Contact forces on a line: energy bounds for AAB, AAC and AABC with masses 1 : 2 : 3

Particles on a continuous line, at zero total momentum, have H = Σpᵢ²/2mᵢ − Σgᵢⱼ δ(xᵢ − xⱼ), with ħ = 1, masses m_A = 1, m_B = 2 and m_C = 3, and couplings g_AA = 2, g_AB = 2, g_AC = 2 and g_BC = 1. Like particles are bosons. Bound the bottom E of the spectrum of AAB, AAC and AABC, and test its stability.

Bounds given as decimals are rounded outwards (lower ones down, upper ones up), and decimal values of ε down. Percentages come from the printed numbers.

Pairs. If the kinetic energy is shared out as Σaᵢⱼpᵢⱼ², with pᵢⱼ conjugate to xᵢ − xⱼ, each attractive pair contributes at least −g²/4a. With μ the reduced mass, the naive a = 1/[2μ(N − 1)], for N particles, drops the pairs' overall motion, and Hall and Post's a = (mᵢ + mⱼ)/(2μΣm) does not. Their optimized version also mixes spectators' momenta into each pᵢⱼ (particles are numbered alphabetically). Percentages are gaps to the best upper bound, relative to its size.
For AAB, the attractive pairs AA and AB get a = (1/2, 3/8) and E ≥ −2 + 2 × (−8/3) = −22/3 (50%), or a = (1/2, 9/16) and E ≥ −2 + 2 × (−16/9) = −50/9 (14%). With p₁₂ = (p₁ − p₂)/2 and p₁₃ = (p₁ − p₃)/2 − (1/8)p₂, the shares can be a = (0.5867, 0.5289), rounded down, and E ≥ −5.486 (12%).
For AAC, the attractive pairs AA and AC get a = (1/2, 1/3) and E ≥ −2 + 2 × (−3) = −8 (50%), or a = (2/5, 8/15) and E ≥ −5/2 + 2 × (−15/8) = −25/4 (17%). With p₁₂ = (p₁ − p₂)/2 and p₁₃ = (p₁ − p₃)/2 − (2/11)p₂, the shares can be a = (0.5541, 0.4795), rounded down, and E ≥ −5.976 (12%).
For AABC, the attractive pairs AA, AB, AC and BC get a = (1/3, 1/4, 2/9, 5/36) and E ≥ −3 + 2 × (−4) + 2 × (−9/2) − 9/5 = −109/5 (79%), or a = (2/7, 9/28, 8/21, 25/84) and E ≥ −7/2 + 2 × (−28/9) + 2 × (−21/8) − 21/25 ≥ −15.82 (30%). With p₁₂ = (p₁ − p₂)/2, p₁₃ = (p₁ − p₃)/2 − (1/12)p₂ − (1/18)p₄, p₁₄ = (p₁ − p₄)/2 − (5/32)p₂ − (1/8)p₃ and p₃₄ = (p₃ − p₄)/2 − (1/14)(p₁ + p₂), the shares can be a = (0.4225, 0.3804, 0.3697, 0.1623), rounded down, and E ≥ −14.58 (20%).

Orderings. Cut space into the orderings of the particles, and split each contact's g into shares y and y′ for the two orderings that meet there. In one ordering, give the particles numbers u that step up by y from left to right. Completing the squares |∂ᵢΨ + 2mᵢuᵢΨ|², with Σmu shifted to 0, absorbs those shares and leaves the energy ε = −2[Σmu² − (Σmu)²/Σm], so E ≥ min ε. One choice is y = g/2. Another is Barta's, 2mᵢuᵢ = −∂ᵢ ln ψ for ψ = exp(−Σκᵢⱼ|xᵢ − xⱼ|) with κ = μg, and then ε is ψ's local energy. Mirror images are counted together.
For AAB, κ = 1 (AA) and 4/3 (AB).
ordering | ε for y = g/2 | 2mu from ψ | its ε
AAB | −11/2 | −7/3, −1/3, 8/3 | −41/9
ABA | −4 | −7/3, 0, 7/3 | −49/9
Halving is limited by AAB, where u = (0, 1, 2) and E ≥ −2[9 − 5²/4] = −11/2 (13%). Barta's choice is limited by ABA, and gives E ≥ −49/9 (11%).
For AAC, κ = 1 (AA) and 3/2 (AC).
ordering | ε for y = g/2 | 2mu from ψ | its ε
AAC | −32/5 | −5/2, −1/2, 3 | −19/4
ACA | −4 | −5/2, 0, 5/2 | −25/4
Halving is limited by AAC, where u = (0, 1, 2) and E ≥ −2[13 − 7²/5] = −32/5 (20%). Barta's choice is limited by ACA, and gives E ≥ −25/4 (17%).
For AABC, κ = 1 (AA), 4/3 (AB), 3/2 (AC) and 6/5 (BC).
ordering | ε for y = g/2 | 2mu from ψ | its ε
AABC | −76/7 | −23/6, −11/6, 22/15, 21/5 | −12.51
AACB | −69/7 | −23/6, −11/6, 9/5, 58/15 | −479/36
ABAC | −124/7 | −23/6, −6/5, 5/6, 21/5 | −11.00
ABCA | −48/7 | −23/6, −6/5, 6/5, 23/6 | −15.30
ACAB | −108/7 | −23/6, −6/5, 7/6, 58/15 | −12.01
BAAC | −160/7 | −58/15, −7/6, 5/6, 21/5 | −7.71
Halving is limited by BAAC, where u = (0, 1, 2, 3) and E ≥ −2[32 − 12²/7] = −160/7 (88%). Barta's choice is limited by ABCA, and gives E ≥ −15.30 (26%).

Best shares. Maximizing min ε, with y + y′ ≥ g at each contact, is a convex problem, whose solution is rounded here. The last column compares its multipliers with the orderings' probabilities in the best one-term trial state, each rounded so that they add up to 1. For AAB:
ordering | y | ε | probability
AAB | 1, 0.894 | −4.887 | 0.613 / 0.630
ABA | 1.106, 1.106 | −4.893 | 0.387 / 0.370
So E ≥ −4.893, and with six decimals in y, E ≥ −4.8890 (0.11%, 0.05 s).
For AAC:
ordering | y | ε | probability
AAC | 1, 0.845 | −5.342 | 0.589 / 0.617
ACA | 1.155, 1.155 | −5.337 | 0.411 / 0.383
So E ≥ −5.342, and with six decimals in y, E ≥ −5.340 (0.28%, 0.01 s).
For AABC:
ordering | y | ε | probability
AABC | 1, 1.222, 0.382 | −12.23 | 0.153 / 0.153
AACB | 1, 1.152, 0.618 | −12.23 | 0.178 / 0.167
ABAC | 1.397, 0.778, 0.526 | −12.22 | 0.152 / 0.161
ABCA | 1.435, 0.5, 1.474 | −12.23 | 0.225 / 0.200
ACAB | 1.45, 0.848, 0.565 | −12.22 | 0.178 / 0.177
BAAC | 0.603, 1, 0.55 | −12.23 | 0.114 / 0.142
So E ≥ −12.23, and with six decimals in y, E ≥ −12.223 (0.60%, 0.03 s).

Upper bounds. The state exp(−Σ c × gap between neighbours) is continuous if each rate c depends only on the two groups that the gap separates, and an ordering then has weight Π1/c, as does its mirror image.
For AAB, ψ has c = 7/3 (A|AB) and 8/3 (B|AA), and the weighted mean of its ε gives E ≤ −161/33. Rates (2.3, 2.7) give −4.8819, and a sum of six such terms gives −4.8838 (0.1 s).
For AAC, ψ has c = 5/2 (A|AC) and 3 (C|AA), and the weighted mean of its ε gives E ≤ −85/16. Rates (2.5, 3.1) give −5.319, and a sum of six such terms gives −5.325 (0.2 s).
For AABC, ψ has c = 23/6 (A|ABC), 58/15 (B|AAC), 21/5 (C|AAB), 17/3 (AA|BC) and 151/30 (AB|AC), and the weighted mean of its unrounded ε gives E ≤ −12.01. Rates (3.7, 4.2, 4.6, 5.6, 5.3) give −12.108, and a sum of six such terms gives −12.150 (2.7 s).

Result. The same method bounds the fragments, whose energies are the break-up thresholds. For AAB, −4.8890 ≤ E ≤ −4.8838. The thresholds obey E(AB) ≥ −4/3 and E(AA) ≥ −1, so AAB is stable by at least 3.5. For AAC, −5.340 ≤ E ≤ −5.325. The thresholds obey E(AC) ≥ −3/2 and E(AA) ≥ −1, so AAC is stable by at least 3.8. For AABC, −12.223 ≤ E ≤ −12.150. The thresholds obey E(AAC) ≥ −5.340, E(AAB) ≥ −4.889, E(ABC) ≥ −4.627 and E(AC) + E(AB) ≥ −2.834, and the rest are no lower than the last, so AABC is stable by at least 6.8.